Charge transfer with three strictly correlated electrons on 6 sites of a square lattice

A finite lattice model has three electrons, at most one per site. The sites are A (1,0), B (2,0), C (0,1), D (1,1), E (3,1), F (2,2):

    A B
  C D   E
      F

The Coulomb pair energy 60/r is rounded to w = 60, 42, 30, 27, 20 at squared distances r² = 1, 2, 4, 5, 9. For 0 ≤ x ≤ 0.8 the mean occupations are ρ = A 0.2, B 0.5, C 0.1 + x, D 0.2 + x, E 1 − x, F 1 − x. A plan is a mixture of configurations (lists of occupied sites) with these means, and V(x) is the least mean repulsion of any plan.

The pair energies are
   B  C  D  E  F
A 60 42 60 27 27
B    27 42 42 30
C       60 20 27
D          30 42
E             42

Lower bounds. For a potential u on the sites, let c be the least of repulsion minus summed u over the 20 configurations. Averaging over a plan gives V(x) ≥ c + Σ u_i ρ_i(x), a line of slope u_C + u_D − u_E − u_F. Each u below is optimal at the stated x, and a configuration that attains c is in brackets.
1. At x = 0, u = (7, 25, 0, 25, 30, 25) has c = 96 − 62 = 34 (AEF) and Σuρ = 73.9 − 30x, so V ≥ 107.9 − 30x.
2. At x = 0.8, u = (52, 19, 52, 85, 0, 19) has c = 162 − 189 = −27 (ACD) and Σuρ = 61.1 + 118x, so V ≥ 34.1 + 118x.
3. Lines 1 and 2 cross at x ≈ 0.50, where u = (7, 4, 0, 30, 4, 4) has c = 117 − 41 = 76 (ADE) and Σuρ = 17.4 + 22x, so V ≥ 93.4 + 22x.
4. Lines 1 and 3 cross at x ≈ 0.28, where u = (7, 7, 0, 25, 12, 7) has c = 89 − 19 = 70 (ACE) and Σuρ = 28.9 + 6x, so V ≥ 98.9 + 6x.
5. Lines 2 and 3 cross at x ≈ 0.62, where u = (31, 19, 24, 54, 0, 9) has c = 96 − 64 = 32 (ACF) and Σuρ = 37.9 + 69x, so V ≥ 69.9 + 69x.
6. Lines 3 and 4 cross at x ≈ 0.34, where u = (10, 7, 0, 28, 9, 7) has c = 89 − 19 = 70 (ACE) and Σuρ = 27.1 + 12x, so V ≥ 97.1 + 12x.
7. Lines 2 and 5 cross at x ≈ 0.73, where u = (34, 19, 34, 67, 0, 19) has c = 96 − 87 = 9 (ACF) and Σuρ = 52.1 + 82x, so V ≥ 61.1 + 82x.
8. Lines 3 and 6 cross at x = 0.37, where u = (7, 4, 0, 28, 6, 4) has c = 89 − 13 = 76 (ACE) and Σuρ = 19 + 18x, so V ≥ 95 + 18x.
9. Lines 5 and 7 cross at x ≈ 0.68, where u = (34, 19, 27, 60, 0, 12) has c = 96 − 73 = 23 (ACF) and Σuρ = 43 + 75x, so V ≥ 66 + 75x.

Upper bounds. At both ends, and wherever the highest line changes, a plan attains it:
x = 0: 0.5 BEF + 0.2 AEF + 0.2 DEF + 0.1 CEF costs 0.5·114 + 0.2·96 + 0.2·114 + 0.1·89 = 107.9.
Lines 1 and 4, x = 9/36 = 0.25: 0.25 BCF + 0.25 BDE + 0.2 AEF + 0.2 DEF + 0.1 CEF costs 0.25·84 + 0.25·114 + 0.2·96 + 0.2·114 + 0.1·89 = 100.4.
Lines 4 and 6, x = 1.8/6 = 0.3: 0.3 BCF + 0.3 DEF + 0.2 BDE + 0.1 ACE + 0.1 AEF costs 0.3·84 + 0.3·114 + 0.2·114 + 0.1·89 + 0.1·96 = 100.7.
Lines 6 and 8, x = 2.1/6 = 0.35: 0.35 BCF + 0.3 DEF + 0.15 BDE + 0.1 ACE + 0.1 ADE costs 0.35·84 + 0.3·114 + 0.15·114 + 0.1·89 + 0.1·117 = 101.3.
Lines 8 and 3, x = 1.6/4 = 0.4: 0.4 BCF + 0.2 ADE + 0.2 DEF + 0.1 BDE + 0.1 CDE costs 0.4·84 + 0.2·117 + 0.2·114 + 0.1·114 + 0.1·110 = 102.2.
Lines 3 and 5, x = 23.5/47 = 0.5: 0.3 BCF + 0.3 CDE + 0.2 ADE + 0.2 BDF costs 0.3·84 + 0.3·110 + 0.2·117 + 0.2·114 = 104.4.
Lines 5 and 9, x = 3.9/6 = 0.65: 0.3 BCD + 0.3 CDE + 0.2 BDF + 0.15 ACF + 0.05 ADE costs 0.3·129 + 0.3·110 + 0.2·114 + 0.15·96 + 0.05·117 = 114.75.
Lines 9 and 7, x = 4.9/7 = 0.7: 0.4 BCD + 0.3 CDE + 0.1 ACF + 0.1 ADF + 0.1 BDF costs 0.4·129 + 0.3·110 + 0.1·96 + 0.1·129 + 0.1·114 = 118.5.
Lines 7 and 2, x = 27/36 = 0.75: 0.5 BCD + 0.25 CDE + 0.15 ADF + 0.05 ACF + 0.05 CDF costs 0.5·129 + 0.25·110 + 0.15·129 + 0.05·96 + 0.05·129 = 122.6.
x = 0.8: 0.5 BCD + 0.2 CDE + 0.1 ACD + 0.1 ADF + 0.1 CDF costs 0.5·129 + 0.2·110 + 0.1·162 + 0.1·129 + 0.1·129 = 128.5.
Mixing neighbouring plans attains it in between, so V is exact throughout. Its greatest sag below its end-to-end chord is 16.38, and relative to that the largest gap was 70% with 2 lines, 34% with 3 or 4, 4.3% with 5 or 6 and 0.99% with 7 or 8.

At a kink two potentials are optimal, so their difference stops a combination of counts n from fluctuating:
x | slope | in every optimal plan
0.25 | −30 → 6 | n(ACD) = 1
0.3 | 6 → 12 | n(AD) − n(E) = 0
0.35 | 12 → 18 | n(CD) = 1
0.4 | 18 → 22 | n(D) − n(E) = 0
0.5 | 22 → 69 | 28n(E) + 19n(F) + 9n(B) = 28, and also n(BE) = 1
0.65 | 69 → 75 | n(D) − n(BE) = 0
0.7 | 75 → 82 | n(CDF) = 2
0.75 | 82 → 118 | n(ACD) = 2
For any bias b between 22 and 69, V(x) − bx is least at x = 0.5.